Casimir bounds for Cu₆ as an offset stack of two triangles

All 6 sites are Cu²⁺ (s = 1/2). H = Σ J Sᵢ·Sⱼ over 9 bonds (model values, cm⁻¹):
J = 100 on 3–4
J = 60 on 2–4, 3–5
J = 20 on 1–2, 5–6
J = 10 on 1–3, 2–3, 4–5, 4–6
Bound E₀, the lowest of its 64 energies, by splitting H into solvable pieces.

Bounds are rounded outwards (lower ones down, upper ones up). Gaps, the slack and its shares come from the printed numbers.

If H is a sum of pieces, E₀ is at least the sum of their lowest eigenvalues. S(A) sums the spins on the sites A, so S(A)² = Σ s(s+1) + 2Σ Sᵢ·Sⱼ. Two such spins of sizes a and b, coupled to c (written a ⊗ b → c), have S(A)·S(B) = [c(c+1) − a(a+1) − b(b+1)]/2. Images are under (1 6)(2 5)(3 4).

Minimizing each bond, E₀ ≥ −2×20×(1/2)×(1/2 + 1) − 4×10×(1/2)×(1/2 + 1) − 2×60×(1/2)×(1/2 + 1) − 100×(1/2)×(1/2 + 1) = −225. That would need S₃·S(1,2,4,5) = −4×0.75 = −3, below its minimum −1.5.

A star is a site with some of its neighbours. A linear program shares the couplings among stars:
  10 S₂·S(1,3,4) ≥ −10×(1/2)×(3/2 + 1) = −12.5; likewise S₅·S(3,4,6)
  10 S₁·S(2,3) ≥ −10×(1/2)×(1 + 1) = −10; likewise S₆·S(4,5)
  50 S₃·S(4,5) ≥ −50×(1/2)×(1 + 1) = −50; likewise S₄·S(2,3)
Pairs in several pieces get their full J: 2×10 = 20 on 1–2; 50 + 10 = 60 on 2–4; 2×50 = 100 on 3–4 (and pairs equivalent by symmetry). So E₀ ≥ −2×12.5 − 2×10 − 2×50 = −145. No weights do better: ⟨Sᵢ·Sⱼ⟩ = −0.75 on 1–2, 3–4, 5–6; −0.25 on 1–3, 2–3, 2–4, 3–5, 4–5, 4–6 obeys all such inequalities at this energy. But it makes S(1,2,3)² = 2.25 + 2×(−0.75 − 2×0.25) = −0.25, below its minimum 0.75.

Adding triangles:
  5 S(1,2,3)² ≥ 5×(1/2)×(3/2) = 3.75; likewise S(4,5,6)²
  10 S₂·S(1,4) ≥ −10×(1/2)×(1 + 1) = −10; likewise S₅·S(3,6)
  50 S₃·S(4,5) ≥ −50×(1/2)×(1 + 1) = −50; likewise S₄·S(2,3)
Pairs in several pieces get their full J: 2×10 = 20 on 1–2; 50 + 10 = 60 on 2–4; 2×50 = 100 on 3–4 (and pairs equivalent by symmetry). Subtract the squares' s(s+1) terms, 30×0.75 = 22.5. So E₀ ≥ 2×3.75 − 2×10 − 2×50 − 22.5 = −135. Bicliques such as S(1,4)·S(2,3) gain nothing.

Any state's mean energy bounds E₀ from above. A collinear state with 2, 3, 6 down frustrates 2–3, 4–5 and gives −25 − 2×15 − 2×5 − 2×2.5 + 2×2.5 = −65. In a coupled state Sᵢ acts as gᵢS(A) (projection theorem), with g = 1 at first. Joining A to B adds the energy K times the product S(A)·S(B), where K = Σ J gᵢgⱼ over the bonds between them:
  Align S(2,6) to 1: g = 1/2.
  Align S(4,5) to 1: g = 1/2, inner bonds 10×0.25 = 2.5.
  S₃ with S(4,5), 1/2 ⊗ 1 → 1/2: product (0.75 − 0.75 − 2)/2 = −1, K = 100×(1/2) + 60×(1/2) = 80, energy −80; g scales by (0.75 − 1)/0.75 = −1/3 and 4/3.
  S₁ with S(3,4,5), 1/2 ⊗ 1/2 → 1: product (2 − 0.75 − 0.75)/2 = 0.25, K = 10×(−1/3) = −10/3, energy −5/6; g scales by 1/2 and 1/2.
  S(1,3,4,5) with S(2,6), 1 ⊗ 1 → 0: product (0 − 2 − 2)/2 = −2, K = 20×(1/2)×(1/2) + 10×(−1/6)×(1/2) + 60×(1/3)×(1/2) + 10×(1/3)×(1/2) + 20×(1/3)×(1/2) = 115/6, energy −115/3.
So E₀ ≤ 2.5 − 80 − 5/6 − 115/3 = −350/3, with S = 0.

method | certified E₀ | relative gap to −123.0675
9 bonds | ≥ −225.00 | 83%
+ 32 stars | ≥ −145.00 | 18%
+ 4 triangles | ≥ −135.00 | 9.7%
+ 3 bicliques | ≥ −135.00 | 9.7%
+ mixtures of S(A)², S(B)², S(A)·S(B) (<0.1 s) | ≥ −135.00 | 9.7%
SDP, ⟨O†O⟩ ≥ 0 for O linear in the spins (9 moments, <0.1 s) | ≥ −195.01 | 58%
SDP, O quadratic (36 moments, <0.1 s) | ≥ −123.0676 | <0.001%
collinear | ≤ −65.00 | 47%
coupled | ≤ −116.66 | 5.2%
diagonalization (blocks ≤ 9, <0.1 s) | −123.0676 to −123.0675 | 0

Uncertified ⟨Sᵢ·Sⱼ⟩, averaged over images, in the ground state (coupled state in brackets): −0.579 (−0.417) on 1–2, −0.247 (−0.208) on 1–3, 0.199 (0.208) on 2–3, −0.371 (−0.417) on 2–4, −0.544 (−0.500) on 3–4. The last split's slack, −123.0675 + 135 = 11.9325, divides among its pieces by how far their means in that state (from unrounded correlations) exceed their minima:
piece | mean | minimum | share with images
50 S₃·S(4,5) | −45.76 | −50 | 71%
5 S(1,2,3)² | 4.97 | 3.75 | 20%
10 S₂·S(1,4) | −9.50 | −10 | 8%
Rounding makes the shares total 99%.

Diagonalization finds S = 0 for the ground state. It puts other total spins, led by 1, above −110.49, so at least 12.5775 cm⁻¹ higher.